Ising model on the rock-salt lattice, with J₁, J₂, J₂′ and J₃

The infinite rock-salt lattice consists of the integer points (x, y, z), of type A where x + y + z is even and B where it is odd, with metric R² = x² + y² + z². Each site has a spin σ = ±1, and H = Σ J σᵢσⱼ, counting each pair once, with couplings labelled by symmetry class.

class | R² | example | pairs per site
1 | 1 | (0,0,0) to (1,0,0), A–B | 3
2 | 2 | (0,0,0) to (1,1,0), A–A | 3
2′ | 2 | (1,0,0) to (0,1,0), B–B | 3
3 | 3 | (0,0,0) to (1,1,1), A–B | 4

Bound the ground-state energy per site, E₀, for (J₁, J₂, J₂′, J₃) = (5, −2, 2, −1), (10, 6, −7, −4), (4, 1, 1, −1) and (−3, 3, 1, 1).

With spatial averages C = ⟨σᵢσⱼ⟩, the energy per site is E = 3J₁C₁ + 3J₂C₂ + 3J₂′C₂′ + 4J₃C₃. An inequality that holds in every state of a small cluster can be averaged over all the cluster's symmetry images. That makes it a linear constraint on these moments in any configuration, periodic or not. Below, a, b, c, … are the values on a cluster's sites, in order, and brackets give the classes of their pairs. Each step adds a constraint that the last optimum violates, and minimizes E again. The steps were picked from a wider search, with the final certificate known.

For (5, −2, 2, −1), E = 15C₁ − 6C₂ + 6C₂′ − 4C₃. Term by term, E ≥ −31 at the moments (C₁, C₂, C₂′, C₃) = (−1, 1, −1, 1).
On the right triangle a (0,0,0), b (1,0,0), c (0,1,0) [ab, ac in class 1; bc in 2′], ⟨(a+b+c)²⟩ = 3 + 4C₁ + 2C₂′ ≥ 1, as the sum is odd, so L₁ = 1 + 2C₁ + C₂′ ≥ 0. It was −2 at the last optimum; now linear programming gives E ≥ −19 at (−1, 1, 1, 1).
On the right triangle a (0,0,0), b (1,1,0), c (0,0,1) [ac in 1; ab in 2; bc in 3], (a−b+c)² ≥ 1 gives L₂ = 1 + C₁ − C₂ − C₃ ≥ 0. It was −2; now E ≥ −12 at (0, 1, −1, 0).
On (1,0,0), (0,1,0), (0,0,1) [all pairs in class 2′], (a+b+c)² ≥ 1 gives L₃ = 1 + 3C₂′ ≥ 0. It was −2; now E ≥ −35/3 at (−1/3, 1, −1/3, −1/3).
On a (0,0,0), b (1,0,0), c (0,1,0), d (0,0,1), e (1,1,1) [ab, ac, ad in 1; bc, bd, be, cd, ce, de in 2′; ae in 3], ⟨(a+b+c+d+e)²⟩ = 5 + 6C₁ + 12C₂′ + 2C₃ ≥ 1, so L₄ = 2 + 3C₁ + 6C₂′ + C₃ ≥ 0. It was −4/3; now E ≥ −23/2 at (−1/2, 1, 0, −1/2).
The certificate is E + 23/2 = (21/4)L₁ + (33/8)L₂ + (1/8)L₄ + (15/8)(1 − C₂), in which no term is negative. From above, a search of periodic cells suggests σ = −1 only at (1,0,0), (0,1,0), (0,0,1), with periods (2,0,0), (0,2,0), (0,0,2) (8-site cell). Per cell 18 of 24, 0 of 24, 12 of 24 and 24 of 32 pairs are antiparallel, which matches the optimum, so E₀ = −23/2.
Relative to the ordering energy (a uniformly random configuration’s energy minus this one’s), 23/2, the gap went 170%, 65%, 4.3%, 1.4%, 0, and dropping one constraint reopens it to 30% (L₁), 65% (L₂) or 1.4% (L₄). For general couplings the multipliers are (9J₁ − 6J₂′ + 12J₃)/4 on L₁, (6J₂′ − 3J₁ − 36J₃)/8 on L₂, (6J₂′ − 3J₁ − 4J₃)/8 on L₄ and (3J₁ − 24J₂ − 6J₂′ + 36J₃)/8 on (1 − C₂). Varying J₂′ alone, the proof holds for 11/6 ≤ J₂′ ≤ 9/2. Below 11/6 the structure is beaten by σ = −1 on type A and σ = +1 on type B, with moments (−1, 1, 1, −1). Above 9/2 it is beaten by σ = −1 only where x + z ≡ 0 mod 2 (4-site cell), with moments (−1/3, −1/3, −1/3, 1).

For (10, 6, −7, −4), E = 30C₁ + 18C₂ − 21C₂′ − 16C₃. With L₁ to L₄, E ≥ −85 at (−1, −1, 1, 1).
On (0,0,0), (1,0,0), (1,1,1) [ab in 1; bc in 2′; ac in 3], (a+b−c)² ≥ 1 gives L₅ = 1 + C₁ − C₂′ − C₃ ≥ 0. It was −2; now E ≥ −53 at (−1, −1, 1, −1).
On (0,0,0), (1,0,0), (1,1,0) [ab, bc in 1; ac in 2], (a+b+c)² ≥ 1 gives L₆ = 1 + 2C₁ + C₂ ≥ 0. It was −2; now E ≥ −39 at (0, −1, 1, 0).
On (0,0,0), (1,1,0), (1,0,1) [all pairs in class 2], (a+b+c)² ≥ 1 gives L₇ = 1 + 3C₂ ≥ 0. It was −2; now E ≥ −95/3 at (−1/3, −1/3, 1, −1/3).
On a (0,0,0), b (1,0,0), c (1,1,0), d (1,0,1), e (0,1,1) [ab, bc, bd in 1; ac, ad, ae, cd, ce, de in 2; be in 3], ⟨(a+b+c+d+e)²⟩ = 5 + 6C₁ + 12C₂ + 2C₃ ≥ 1, so L₈ = 2 + 3C₁ + 6C₂ + C₃ ≥ 0. It was −4/3; now E ≥ −28 at (−1/2, 0, 1, −1/2).
The certificate is E + 28 = (75/4)L₅ + (3/2)L₆ + (11/4)L₈ + (9/4)(1 − C₂′). Take σ = +1 only at (0,0,0), (1,1,0), (1,0,1), with periods (2,0,0), (0,2,0), (0,0,2) (8-site cell). Per cell 18 of 24, 12 of 24, 0 of 24 and 24 of 32 pairs are antiparallel, which matches the optimum, so E₀ = −28.
Relative to the ordering energy, 28, the gap went 204%, 89%, 39%, 13%, 0, and dropping one constraint reopens it to 89% (L₅), 3.6% (L₆) or 13% (L₈). As C₂ = (1/4)L₅ − (1/2)L₆ + (1/4)L₈ − (1/4)(1 − C₂′), any configuration within ε of E₀ has −(1/3)ε ≤ C₂ ≤ (1/11)ε.

For (4, 1, 1, −1), E = 12C₁ + 3C₂ + 3C₂′ − 4C₃. With L₁ to L₈, E ≥ −10 at (−1/3, −1/3, −1/3, 1).
The certificate is E + 10 = 5L₁ + 2L₅ + L₇ + 2(1 − C₃). Take σ = −1 only where x + z ≡ 0 mod 2 (4-site cell). Per cell 8 of 12, 8 of 12, 8 of 12 and 0 of 16 pairs are antiparallel, which matches the optimum, so E₀ = −10.
The simpler choice of σ = −1 on type A and σ = +1 on type B has moments (−1, 1, 1, −1), so the certificate's nonzero terms are L₇ = 4 and 1 − C₃ = 2, and it lies 4 + 2·2 = 8 above the lower bound.

For (−3, 3, 1, 1), E = −9C₁ + 9C₂ + 3C₂′ + 4C₃. With L₁ to L₈, E ≥ −17 at (1, −1/3, −1/3, −1).
On the sites of L₆, (a−b+c)² ≥ 1 gives L₉ = 1 − 2C₁ + C₂ ≥ 0. It was −4/3; now E ≥ −11 at (1/3, −1/3, −1/3, −1).
The certificate is E + 11 = L₃ + (3/2)L₇ + (9/2)L₉ + 4(1 + C₃). Take σ = −1 only where y ≡ 0 mod 2 (4-site cell). Per cell 4 of 12, 8 of 12, 8 of 12 and 16 of 16 pairs are antiparallel, which matches the optimum, so E₀ = −11.
Relative to the ordering energy, 11, the gap went 55%, 0, and dropping one constraint reopens it to 55% (L₉). Dropping just L₃ or L₇ costs nothing. For general couplings the multipliers are J₂′ on L₃, (J₁ + 2J₂)/2 on L₇, −3J₁/2 on L₉ and 4J₃ on (1 + C₃). Varying J₃ alone, the proof holds for J₃ ≥ 0.

The searches whose results were kept took 1 s.